At which order in the interaction does each density-matrix bound fail? Phosphole (C₄H₅P), (8e, 8o)

The model geometry is Cs, with these bond lengths in Å: C1–C2, C3–C4 1.35; C1–C4 1.44; C2–P, C3–P 1.80; C1–H1, C4–H5 1.08; C2–H2, C3–H4 1.08; P–H3 1.40. Angles: C3–P–C2 89°, H3–P–C2 97°, H2–C2–P 123°, H1–C1–C2 124°. Dihedrals: C3–P–C2–C1 7°, H2–C2–P–C3 −179°, H1–C1–C2–P 176°, H3–P–C2–C1 about 104°. H is the Coulomb Hamiltonian of 8 electrons in the 8 active orbitals of a ¹A′ CASSCF/cc-pVDZ solution, with 18 inner orbitals (12 a′, 6 a″) kept full. The orbitals listed are the canonical Hartree–Fock orbitals of this H. This finite model is defined by its integrals in double precision, and its lower bounds say nothing about the continuum.

Orbitals (Cs labels; main atomic weights):
1 (a′): σ(C1–H1, C4–H5); C1/C4 2p 43%, H1/H5 1s 42%
2 (a″): σ(C1–H1, C4–H5); H1/H5 1s 45%, C1/C4 2p 37%
3 (a′): π(C–C); C1/C4 2p 67%, C2/C3 2p 31%
4 (a″): π(C1–C2, C3–C4); C2/C3 2p 68%, C1/C4 2p 31%
5 (a′): π*(C1–C2, C3–C4); C2/C3 2p 62%, C1/C4 2p 33%
6 (a″): π*(C–C); C1/C4 2p 69%, C2/C3 2p 31%
7 (a′): σ*(C1–H1, C4–H5); H1/H5 1s 55%, C1/C4 2p 25%
8 (a″): σ*(C1–H1, C4–H5); H1/H5 1s 53%, C1/C4 2p 26%

The determinant Φ with occupations |22220000⟩ lies at −495.0849 hartree. E is H's lowest singlet eigenvalue, in millihartree (mEh) from there, and −E will be called the correlation energy. Now let F be Φ's Fock operator and H(λ) = F + λ(H − F), with integrals again in double precision. E(λ) is its lowest singlet eigenvalue minus ⟨Φ|H(λ)|Φ⟩. How do the lower bounds on E(λ)/λ² depend on λ?

Energy bounds are rounded outwards (lower ones down, upper ones up). The gaps and percentages that follow come from the printed numbers.

⟨H⟩ is linear in the one- and two-electron density matrices (the moments), so its minimum under conditions that every state obeys is a lower bound, here certified in interval arithmetic. The minimizing moments are called the optimum. With annihilators a, occupations n = a†a and their total N, ⟨B†B⟩ ≥ 0 for any linear combination B of monomials aa (D), a†a† (Q) or a†a (G). For aaa (T1) or a†aa (T2), the three-electron terms cancel in ⟨B†B + BB†⟩ ≥ 0. The moments are spin-invariant, and obey the sum rules ⟨X(N − 8)⟩ = ⟨XS_z⟩ = 0 for X = 1 or a†a.

The orbital energies are −695, −655, −445, −321, 161, 323, 693, 729 mEh. As λ → 0, E/λ² tends to the MP2 energy. In it, moving electrons i,j → a,b gives −c(x² + y² − xy)/Δ, with the repulsion integrals x = (i,a|j,b) and y = (i,b|j,a), the rise Δ in orbital energies, and c = 1, 2 or 4 orderings of the indices. The largest terms are:
3,4 → 5,6: (3,5|4,6) = 70 and (3,6|4,5) = 41, so −4×(70² + 41² − 70×41)/1250 = −11.9
1,2 → 7,8: (1,7|2,8) = 89 and (1,8|2,7) = 77, so −4×(89² + 77² − 89×77)/2772 = −10.1
4,4 → 5,5: (4,5|4,5) = 75, so −75²/964 = −5.8
3,3 → 5,5: (3,5|3,5) = 73, so −73²/1212 = −4.4
4,4 → 6,6: (4,6|4,6) = 72, so −72²/1288 = −4.0
2,2 → 8,8: (2,8|2,8) = 92, so −92²/2768 = −3.1
3,3 → 6,6: (3,6|3,6) = 66, so −66²/1536 = −2.8
From unrounded integrals, all terms add up to −55.87 (uncertified).

Bounds on E/λ², from above by the numerically exact full-CI state Ψ, with each gap as a share of that correlation energy. Pauli caps each spin orbital at one electron, and – was not solved. At λ = 2, the lowest state is no longer one that resembles Φ.
λ | weight of Φ | upper | D+Pauli | DQ | DG | DQG | DQG+T1 | DQG+T1+T2
1/32 | 0.99997 | −56.512 | −86465 (152903%) | −221.6 (292%) | −62.42 (10%) | −60.70 (7.4%) | −57.040 (0.93%) | –
1/16 | 0.99986 | −57.170 | −43370 (75761%) | −220.4 (286%) | −63.16 (10%) | −61.42 (7.4%) | −57.688 (0.91%) | –
1/8 | 0.9994 | −58.5417 | −21811 (37157%) | −218.7 (274%) | −64.70 (11%) | −62.91 (7.5%) | −59.046 (0.86%) | −58.5422 (0.00085%)
1/4 | 0.9973 | −61.5241 | −11016 (17805%) | −217.5 (254%) | −68.05 (11%) | −66.17 (7.6%) | −62.027 (0.82%) | −61.5264 (0.0037%)
1/2 | 0.9863 | −68.6871 | −5601 (8054%) | −220.3 (221%) | −76.17 (11%) | −74.03 (7.8%) | −69.311 (0.91%) | −68.7016 (0.021%)
1 | 0.899 | −90.9976 | −2891 (3077%) | −678 (645%) | −101.54 (12%) | −98.45 (8.2%) | −92.303 (1.4%) | −91.1114 (0.13%)
2 | 0.011 | −210.734 | −1657 (686%) | −1345 (538%) | −221.88 (5.3%) | −217.73 (3.3%) | −212.335 (0.76%) | −211.136 (0.19%)
−1/2 | 0.9939 | −47.4555 | −7741 (16212%) | −275 (479%) | −52.31 (10%) | −50.93 (7.3%) | −48.307 (1.8%) | −47.4602 (0.0099%)
−1 | 0.982 | −41.4337 | −4264 (10191%) | −689 (1563%) | −45.80 (11%) | −44.92 (8.4%) | −42.680 (3.0%) | −41.4590 (0.061%)
seconds at λ = 1 | – | – | 0.2 | 0.2 | 0.3 | 0.3 | 0.7 | 4.6

If a gap in E goes as λᵖ, then doubling λ multiplies the gap in E/λ² by 2ᵖ⁻².
conditions | λ | p
D+Pauli | 1/32 to 1/16 | 2 + log₂(43312.83/86408.488) = 1.0
DQ | 1/32 to 1/16 | 2 + log₂(163.23/165.088) = 2.0
DG | 1/32 to 1/16 | 2 + log₂(5.99/5.908) = 2.0
DQG | 1/32 to 1/16 | 2 + log₂(4.25/4.188) = 2.0
DQG+T1 | 1/32 to 1/16 | 2 + log₂(0.518/0.528) = 2.0
DQG+T1+T2 | 1/4 to 1/2 | 2 + log₂(0.0145/0.0023) = 4.7
To judge by these couplings: D+Pauli fails already at first order; DQ, DG, DQG and DQG+T1 get the second-order (MP2) term wrong; DQG+T1+T2 has an error that falls much faster than λ².

An eigenvalue is the least value of a condition's mean square over B with coefficients of norm 1. These are uncertified, like the moments below (– if above −10⁻⁵).
λ | 1/8 | 1/4 | 1/2 | 1 | 2 | −1/2 | −1
G at the DQ optimum | −0.015 | −0.060 | −0.22 | −3.0 | −3.0 | −0.23 | −2.7
T1 at the DQG optimum | −0.00006 | −0.00026 | −0.0013 | −0.0085 | −0.061 | −0.00062 | −0.0019
T2 at the DQG optimum | −0.00010 | −0.00044 | −0.0022 | −0.014 | −0.10 | −0.0011 | −0.0031

At λ = 1/4, the DQ optimum violates G, for example on orbitals 5 [π*(C1–C2, C3–C4)] and 6 [π*(C–C)]. Take B₁ = a†₅↑a₆↓ and B₂ = a†₆↑a₅↓.
rounded mean of | Ψ | DQ
B₁†B₁ = (1−n₅↑)n₆↓ = n₆↓ − n₅↑n₆↓ | 0.0005 | −0.0010
B₂†B₂ = n₅↓(1−n₆↑) = n₅↓ − n₅↓n₆↑ | 0.0009 | −0.0010
B₁†B₂ = a†₆↓a₅↑a†₆↑a₅↓ = −a†₆↑a†₆↓a₅↓a₅↑ | −0.0005 | −0.0023
The last column's −0.0010 for B₁ is already impossible, and the cross term makes it worse. For B = B₁ + B₂, ⟨B†B⟩ = −0.0010 − 0.0010 − 2×0.0023 = −0.0066, against 0.0004 in Ψ.

At λ = 1/4, the DQG optimum violates T1, for example on orbitals 3 [π(C–C)], 4 [π(C1–C2, C3–C4)] and 5 [π*(C1–C2, C3–C4)]. Take B₁ = a₅↓a₄↑a₃↑ and B₂ = a₅↑a₄↓a₃↑ (braces are anticommutators).
rounded mean of | Ψ | DQG
{B₁†, B₁} = n₃↑n₄↑n₅↓ + (1−n₃↑)(1−n₄↑)(1−n₅↓) = 1 − n₃↑ − n₄↑ − n₅↓ + n₃↑n₄↑ + n₃↑n₅↓ + n₄↑n₅↓ | 0.00011 | 0.00009
{B₂†, B₂} = n₃↑n₄↓n₅↑ + (1−n₃↑)(1−n₄↓)(1−n₅↑) | 0.00021 | −0.00003
{B₁†, B₂} = [n₃↑ + (1−n₃↑)]a†₄↑a†₅↓a₅↑a₄↓ = a†₄↑a†₅↓a₅↑a₄↓ | 0.00012 | 0.00017
The last column's −0.00003 for B₂ is already impossible, and the cross term makes it worse. For B = B₁ − B₂, ⟨B†B + BB†⟩ = 0.00009 − 0.00003 − 2×0.00017 = −0.00028, against 0.00008 in Ψ.

At λ = 1/4, the DQG optimum violates T2, for example on orbitals 3 [π(C–C)], 4 [π(C1–C2, C3–C4)], 5 [π*(C1–C2, C3–C4)] and 6 [π*(C–C)]. Take B₁ = a†₅↓a₆↑a₄↑ and B₂ = a†₅↓a₅↑a₃↑.
rounded mean of | Ψ | DQG
{B₁†, B₁} = n₄↑(1−n₅↓)n₆↑ + (1−n₄↑)n₅↓(1−n₆↑) = n₅↓ − n₄↑n₅↓ + n₄↑n₆↑ − n₅↓n₆↑ | 0.00071 | 0.00072
{B₂†, B₂} = n₃↑n₅↑(1−n₅↓) + (1−n₃↑)(1−n₅↑)n₅↓ | 0.00021 | −0.00002
{B₁†, B₂} = [(1−n₅↓) + n₅↓]a†₄↑a†₆↑a₅↑a₃↑ = a†₄↑a†₆↑a₅↑a₃↑ | −0.00035 | −0.00031
The last column's −0.00002 for B₂ is already impossible, and the cross term makes it worse. For B = B₁ + 2B₂, ⟨B†B + BB†⟩ = 0.00072 − 4×0.00002 − 4×0.00031 = −0.00060, against 0.00015 in Ψ.

At λ = 2, the DQ optimum violates G, for example on orbitals 2 [σ(C1–H1, C4–H5)], 4 [π(C1–C2, C3–C4)], 5 [π*(C1–C2, C3–C4)] and 7 [σ*(C1–H1, C4–H5)]. Take B₁ = a†₄↑a₂↓ and B₂ = a†₅↑a₇↓.
rounded mean of | Ψ | DQ
B₁†B₁ = n₂↓(1−n₄↑) = n₂↓ − n₂↓n₄↑ | 0.502 | −0.198
B₂†B₂ = (1−n₅↑)n₇↓ = n₇↓ − n₅↑n₇↓ | 0.053 | −0.238
B₁†B₂ = a†₂↓a₄↑a†₅↑a₇↓ = a†₂↓a†₅↑a₇↓a₄↑ | 0.001 | 1.205
The last column's −0.238 for B₂ is already impossible, and the cross term makes it worse. For B = B₁ − B₂, ⟨B†B⟩ = −0.198 − 0.238 − 2×1.205 = −2.846, against 0.553 in Ψ.

At λ = −1, the DG optimum violates Q, for example on orbitals 3 [π(C–C)], 5 [π*(C1–C2, C3–C4)] and 6 [π*(C–C)]. Take B₁ = a†₆↑a†₆↓, B₂ = a†₅↑a†₅↓ and B₃ = a†₃↑a†₃↓.
rounded mean of | Ψ | DG
B₁†B₁ = (1−n₆↑)(1−n₆↓) = 1 − n₆↑ − n₆↓ + n₆↑n₆↓ | 0.9912 | 0.9910
B₂†B₂ = (1−n₅↑)(1−n₅↓) = 1 − n₅↑ − n₅↓ + n₅↑n₅↓ | 0.9901 | 0.9902
B₃†B₃ = (1−n₃↑)(1−n₃↓) = 1 − n₃↑ − n₃↓ + n₃↑n₃↓ | 0.0032 | 0.0027
B₁†B₂ = a₆↓a₆↑a†₅↑a†₅↓ = a†₅↑a†₅↓a₆↓a₆↑ | 0.0037 | 0.0040
B₁†B₃ = a₆↓a₆↑a†₃↑a†₃↓ = a†₃↑a†₃↓a₆↓a₆↑ | 0.0305 | 0.0423
B₂†B₃ = a₅↓a₅↑a†₃↑a†₃↓ = a†₃↑a†₃↓a₅↓a₅↑ | 0.0467 | 0.0457
For B = B₁ + B₂ − 17B₃, the last column gives ⟨B†B⟩ = 0.9910 + 0.9902 + 289×0.0027 + 2×0.0040 − 34×0.0423 − 34×0.0457 = −0.2225, against 0.2887 in Ψ.

The DQ gap is 56 times the DG gap with repulsion (λ = 1), and 148 times it with attraction (λ = −1).